Exactly solvable pieces for the SU(5) Heisenberg model on the stacked Shastry–Sutherland lattice, J = (1, 1/2, 1/2)

SU(5) spins, each with five colours, sit on the infinite stacked Shastry–Sutherland lattice (identical layers directly above each other). Its 3D cell has four sites (A1 to A4), and A3(0,−1,0) is A3 shifted by (0,−1,0) cells. Each cell's 14 bonds form three symmetry classes:
class 1, J₁ = 1: A1–A3, A1–A3(0,−1,0), A1–A4, A1–A4(1,0,0), A2–A3, A2–A3(−1,0,0), A2–A4, A2–A4(0,1,0) (in a layer, making sheets)
class 2, J₂ = 1/2: A1–A2, A3–A4(1,1,0) (in a layer, making dimers)
class 3, J₃ = 1/2: A1–A1(0,0,1), A2–A2(0,0,1), A3–A3(0,0,1), A4–A4(0,0,1) (between layers, making chains)
H = Σ J Pᵢⱼ counts each bond once, and Pᵢⱼ swaps two sites' colours. Bound the ground-state energy per site, e.

Decimal bounds are rounded outwards (lower ones down, upper ones up). Gaps and percentages come from the printed numbers.

Let pₖ be the mean of ⟨P⟩ over class k. The classes have 2, 1/2 and 1 bonds per site, so e = 2p₁ + (1/4)p₂ + (1/2)p₃. An operator inequality on a small piece, averaged over its symmetry copies, constrains p₁, p₂ and p₃ in any state. Minimizing e under such constraints gives a lower bound. A piece's sites are numbered as listed. The sum C of all swaps within a set equals Σ (column − row) over the boxes of its Young diagram, which has at most five rows, and subsets' diagrams combine by the Littlewood–Richardson rule. Diagrams are given by row lengths, in the order of the C terms.

Single bonds allow −1 ≤ p₁, p₂, p₃ ≤ 1, so e ≥ −11/4, with the optimum p = (−1, −1, −1).

Stars.
(a) On the five-arm star {A1, A2, A3, A4, A3(0,−1,0), A4(1,0,0)}, P₁₂+P₁₃+P₁₄+P₁₅+P₁₆ = C(1…6) − C(2…6) has minimum −4, at [2,1⁴] [2,1³] (C = −9, −5), and next −3, for example at [2,2,1,1] [2,2,1] (C = −5, −2). Its bonds 1–3, 1–4, 1–5, 1–6 (class 1) and 1–2 (class 2) give 4p₁ + p₂ ≥ −4, which the last optimum's −5 violates.
(b) On the six-arm star {A1, A3, A4, A1(0,0,1), A1(0,0,−1), A3(0,−1,0), A4(1,0,0)}, P₁₂+P₁₃+P₁₄+P₁₅+P₁₆+P₁₇ = C(1…7) − C(2…7) has minimum −4, at [2,2,1³] [2,2,1,1] (C = −9, −5) and [3,1⁴] [3,1³] (C = −7, −3), and next −3, for example at [2³,1] [2³] (C = −6, −3). Its bonds 1–2, 1–3, 1–6, 1–7 (class 1) and 1–4, 1–5 (class 3) give 4p₁ + 2p₃ ≥ −4, which the last optimum's −6 violates.
By (a) and (b), e = (1/4)(4p₁ + p₂) + (1/4)(4p₁ + 2p₃) ≥ −1 − 1 = −2, now at p = (−1, 0, 0).

Simplices gain nothing, as p = (−1, 0, 0) still satisfies the one inequality kept for these pieces: 2p₁ + p₂ ≥ −3, from equal weights on the triangle {A1, A2, A4}.

Complete multipartite pieces gain nothing, as p = (−1, 0, 0) still satisfies all 3 inequalities kept for these pieces, which aren't listed here.

Pieces with weighted inner bonds.
(c) On the triangle {A1, A3(0,−1,0), A4(1,0,0)}, 2(P₁₂+P₁₃) − P₂₃ = 2C(1…3) − 3C(2,3) has minimum −3, at [1³] [1,1] (C = −3, −1) and [2,1] [2] (C = 0, 1), and next 3, for example at [2,1] [1,1] (C = 0, −1). Its bonds 1–2, 1–3 (class 1) and 2–3 (class 2), counted with their weights, give 4p₁ − p₂ ≥ −3, which the last optimum's −4 violates.
The new optimum also rests on a piece of an earlier kind.
(d) On the seven-arm star {A1, A2, A3, A4, A1(0,0,1), A1(0,0,−1), A3(0,−1,0), A4(1,0,0)}, P₁₂+P₁₃+P₁₄+P₁₅+P₁₆+P₁₇+P₁₈ = C(1…8) − C(2…8) has minimum −4, at [2³,1,1] [2³,1] (C = −10, −6), [3,2,1³] [3,2,1,1] (C = −7, −3) and [4,1⁴] [4,1³] (C = −4, 0), and next −3. Its bonds 1–3, 1–4, 1–7, 1–8 (class 1), 1–2 (class 2) and 1–5, 1–6 (class 3) give 4p₁ + p₂ + 2p₃ ≥ −4, which the last optimum's −4 just meets.
By (a), (d) and (c), e = (1/8)(4p₁ + p₂) + (1/4)(4p₁ + p₂ + 2p₃) + (1/8)(4p₁ − p₂) ≥ −1/2 − 1 − 3/8 = −15/8, now at p = (−7/8, −1/2, 0).

Trial states give upper bounds.
A group of n sites, antisymmetrized in n colours, has P = −1 inside. Between groups of n and m sites with s colours in common, ⟨P⟩ = s/(nm).
Colour {A1, A2, A3, A4} with 1,2,3,4 and {A1(0,0,1), A2(0,0,1), A3(0,0,1), A4(0,0,1)} with 1,2,3,5, and repeat by (1,0,1), (0,1,1) and (0,0,2). Then p₁ = (8 × (−1) + 8 × 3/16)/16 = −13/32, p₂ = (2 × (−1) + 2 × 1/4)/4 = −3/8 and p₃ = 3/16, so e ≤ −13/16 = −0.8125.
Colour {A1, A1(0,−1,0), A3(0,−1,0), A4(1,0,0), A2(1,−1,0)} with 1,2,3,4,5, {A2, A3(−1,0,0), A4(0,1,0)} with 1,2,4 and {A3, A1(0,1,0), A2(1,0,0), A4(1,1,0)} with 1,2,3,5, and repeat by (2,−1,0), (1,1,0) and (0,0,1). Then p₁ = (11 × (−1) + 4 × 1/6 + 9 × 1/5)/24 = −16/45, p₂ = (3 × (−1) + 3 × 1/5)/6 = −2/5 and p₃ = (5 × 1/5 + 4 × 1/4 + 3 × 1/3)/12 = 1/4, so e ≤ −247/360 < −0.6861.
Random colours have e = 11/20, and the first state gains 109/80 on that.

Each row keeps the pieces above it, except in the last column. Gaps run from the exact fractions above to the −13/16 of the first state, relative to that gain.
pieces added | inequalities kept for these pieces (the strongest for each left side) | e ≥ | gap | e ≥ from these and single bonds
single bonds | 6 | −2.7500 | 142% | −2.7500
stars | 16 | −2.0000 | 87% | −2.0000
simplices | 1 | −2.0000 | 87% | −2.7500
complete multipartite pieces | 3 | −2.0000 | 87% | −2.7500
pieces with weighted inner bonds | 61 | −1.8750 | 78% | −2.7500
Of the inequalities kept in all rows together, 76 aren't printed above, as no bound in the table needs them.

So −1.8750 ≤ e ≤ −0.8125. The first state leaves slack 2 in (a), 19/8 in (d) and 7/4 in (c). Multiplied by 1/8, 1/4 and 1/8, that is 23.5%, 55.9% and 20.6% of the gap of 17/16. With e ≤ −13/16, single bonds and the lettered inequalities force −0.875 ≤ p₁ ≤ −0.031. Separable pairs have p₁ ≥ 0, so there are entangled bonds in class 1.

Varying J₂ alone needs no new inequality. The bound is then a broken line:
J₂ | optimal p | e ≥
0 to 1 | (−7/8, −1/2, 0) | −7/4 − (1/4)J₂
1 to 2 | (−3/4, −1, 0) | −3/2 − (1/2)J₂